Delsarte–Yudin bounds for 73 particles on the sphere S⁴ with the softened repulsion 1/(r² + 0.8)

N = 73 classical particles lie on the unit sphere in ℝ⁵, and r is the chord between two. The energy E sums 1/(r² + 0.8) over all 2628 pairs, and E₀ is its minimum.

Bounds are rounded outwards (lower ones down, upper ones up). Gaps come from the printed bounds, and shares of the gap are rounded so that they add up.

With t = x·y = 1 − r²/2, a pair has f(t) = 1/(2.8 − 2t). The zonal polynomials of S⁴ are P₁ = t, P₂ = (5t² − 1)/4, P₃ = (7t³ − 3t)/4, P₄ = (21t⁴ − 14t² + 1)/8, P₅ = (33t⁵ − 30t³ + 5t)/8, P₆ = (429t⁶ − 495t⁴ + 135t² − 5)/64, P₇ = (715t⁷ − 1001t⁵ + 385t³ − 35t)/64, … By the addition theorem, each structure factor S_k = 1 + (2/73) Σ_pairs P_k(t) is a sum of squares. For h = Σ c_k P_k,
E = 2664.5 c₀ − 36.5 h(1) + Σ_pairs (f − h) + 36.5 Σ_(k≥1) c_k S_k,
so E₀ ≥ 2664.5 c₀ − 36.5 h(1) if h ≤ f and c₁, c₂, … ≥ 0.

Where should h touch f? The uniform moments are ⟨t^j⟩ = 0, 1/5, 0, 3/35, 0, 1/21, 0, 1/33, … If S₁ to S_m vanished, a particle's 72 partners would have Σ t^j = 73⟨t^j⟩ − 1 = −1, 68/5, −1, 184/35, −1, 52/21, −1, 40/33, … up to j = m. Rule m, the Gauss or Radau quadrature for these sums, puts w partners at each root t of a polynomial. As f's derivatives are nonnegative, its Hermite interpolant there is an h ≤ f. Each has c_k ≥ 0, and proves E₀ ≥ 36.5 Σ w f. The last column is the rule's own 1 + Σ w P_(m+1)(t), which no real configuration can make negative. All entries are calculated from the unrounded t and w.
m | polynomial | t (w) | f(t) | lower bound | S_(m+1)
1 | 72t + 1 | −0.014 (72) | 0.3536 | 929 | −17
2 | (t + 1)(355t − 63) | −1 (11.7), 0.177 (60.3) | 0.2083, 0.4090 | 989.1 | −18
3 | 335t² + 20t − 63 | −0.465 (34.68), 0.405 (37.32) | 0.2682, 0.5024 | 1023.8 | −6.9
4 | (t + 1)(441t² − 86t − 63) | −1 (3.34), −0.293 (39.92), 0.488 (28.75) | 0.2083, 0.2954, 0.5482 | 1030.86 | −6.7
5 | 371t³ + 70t² − 139t − 10 | −0.681 (14.81), −0.070 (36.48), 0.563 (20.71) | 0.2403, 0.3400, 0.5970 | 1033.994 | −2.3
6 | (t + 1)(903t³ − 21t² − 301t + 3) | −1 (1.08), −0.571 (19.2), 0.010 (33.38), 0.584 (18.34) | 0.2083, 0.2537, 0.3597, 0.6129 | 1034.452 | −0.41
7 | 483t⁴ + 420t³ − 182t² − 140t + 3 | −0.933 (1.88), −0.544 (19.37), 0.021 (32.65), 0.586 (18.1) | 0.2143, 0.2572, 0.3626, 0.6144 | 1034.476 | 5.1
At m = 8, the rule has a root outside (−1, 1). Rule 7 has S₉ = 2.0, S₁₀ = −2.1, S₁₁ = 0.72, S₁₂ = 1.4, S₁₃ = 1.1.

For an explicit h of degree 6, round the nodes to −1, −0.6, −0.6, 0, 0, 0.6, 0.6 (doubled where h is tangent). Calculated unrounded and shown to 6 decimals, f's divided differences are
order 0: 0.208333, 0.25, 0.25, 0.357143, 0.357143, 0.625, 0.625
order 1: 0.104167, 0.125, 0.178571, 0.255102, 0.446429, 0.78125
order 2: 0.052083, 0.089286, 0.127551, 0.318878, 0.558036
order 3: 0.037202, 0.063776, 0.159439, 0.398597
order 4: 0.026573, 0.079719, 0.199298
order 5: 0.033216, 0.099649
order 6: 0.041521
h = 0.208333 + 0.104167(t + 1) + 0.052083(t + 1)(t + 0.6) + 0.037202(t + 1)(t + 0.6)² + 0.026573(t + 1)(t + 0.6)²t + 0.033216(t + 1)(t + 0.6)²t² + 0.041521(t + 1)(t + 0.6)²t²(t − 0.6)
= 0.357143 + 0.255102t + 0.178372t² + 0.123565t³ + 0.109614t⁴ + 0.099649t⁵ + 0.041521t⁶
= 0.40419 + 0.331784 P₁ + 0.216257 P₂ + 0.122374 P₃ + 0.060009 P₄ + 0.024157 P₅ + 0.006194 P₆.
Here f − h = (t + 1)(t + 0.6)²t²(t − 0.6)² f⁽⁷⁾(ξ)/5040 ≥ 0, h(1) = 1.16497 and E₀ ≥ 1034.44.

Rule 7 violates S₁₀ ≥ 0. Linear programs go further, with h ≤ f proved in interval arithmetic.
degree | k > 7 held at S_k ≈ 0 | nearest shells t (w) with w ≥ 0.01, uncertified | lower bound | next S_k ≤ −0.002 (k ≤ 24) | seconds
10 | 10 | −0.416 (9.88), 0.031 (31.39), 0.587 (17.98) | 1034.482 | S₁₁ = −1.1 | 0.04
11 | 10, 11 | −0.132 (13.06), 0.072 (22.59), 0.588 (17.77) | 1034.489 | – | 0.05

The best of 1000 numerical descents has, numerically, 52 kinds of site, with t from −0.998 to 0.696. Its verified energy gives 1034.489 ≤ E₀ ≤ 1034.662. Random positions average 1064.25, so the correlation energy (the amount that the upper bound saves) is 29.59. Relative to the correlation energy, the gap is 357% at degree 1, 154% at 2, 37% at 3, 13% at 4, 2.3% at 5, 0.71% at 6, 0.63% at 7, 0.61% at 10 and 0.58% at 11.

Of the remaining gap of 0.173, Σ (f − h) supplies 29.5% (all shares are uncertified, and from unrounded values). Here the trial's pairs are assigned to the relaxed optimum's nearest shell in t:
r | partners, relaxed | partners, trial | share of gap
0.907 | 17.8 | 18.3 | 21.0%
1.362 | 22.6 | 20.85 | 2.2%
1.505 | 13.1 | 14.85 | 0.8%
1.782 | 17.5 | 16.63 | 3.9%
1.997 | 1.05 | 1.37 | 1.6%
The S_k supply 70.5%. Forbidding P_k at degree 11 adds the last column to the relative gap. A 0 means zero within the solvers' tolerance.
k | c_k | relaxed S_k | trial S_k | share of gap | loss
1 | 0.332 | 0 | 8.5×10⁻⁹ | under 0.1% | 1200%
2 | 0.218 | 0 | 2.5×10⁻⁵ | 0.1% | 301%
3 | 0.124 | 0 | 0.00015 | 0.4% | 118%
4 | 0.0628 | 0 | 0.0016 | 2.1% | 32%
5 | 0.0272 | 0 | 0.0084 | 4.8% | 10%
6 | 0.00915 | 0 | 0.11 | 20.6% | 1.2%
7 | 0.00167 | 0 | 1.0 | 36.8% | 0.014%
8 | 0 | 5.6 | 3.5 | 0% | 0
9 | 0 | 0.24 | 0.89 | 0% | 0
10 | 0.000367 | 0 | 0.38 | 3.0% | 0.042%
11 | 0.000338 | 0 | 0.37 | 2.7% | 0.022%

No slack term can exceed the gap, so a ground state has S₁ ≤ 0.173/(36.5c₁) ≤ 0.015, or |Σx| ≤ 1.1.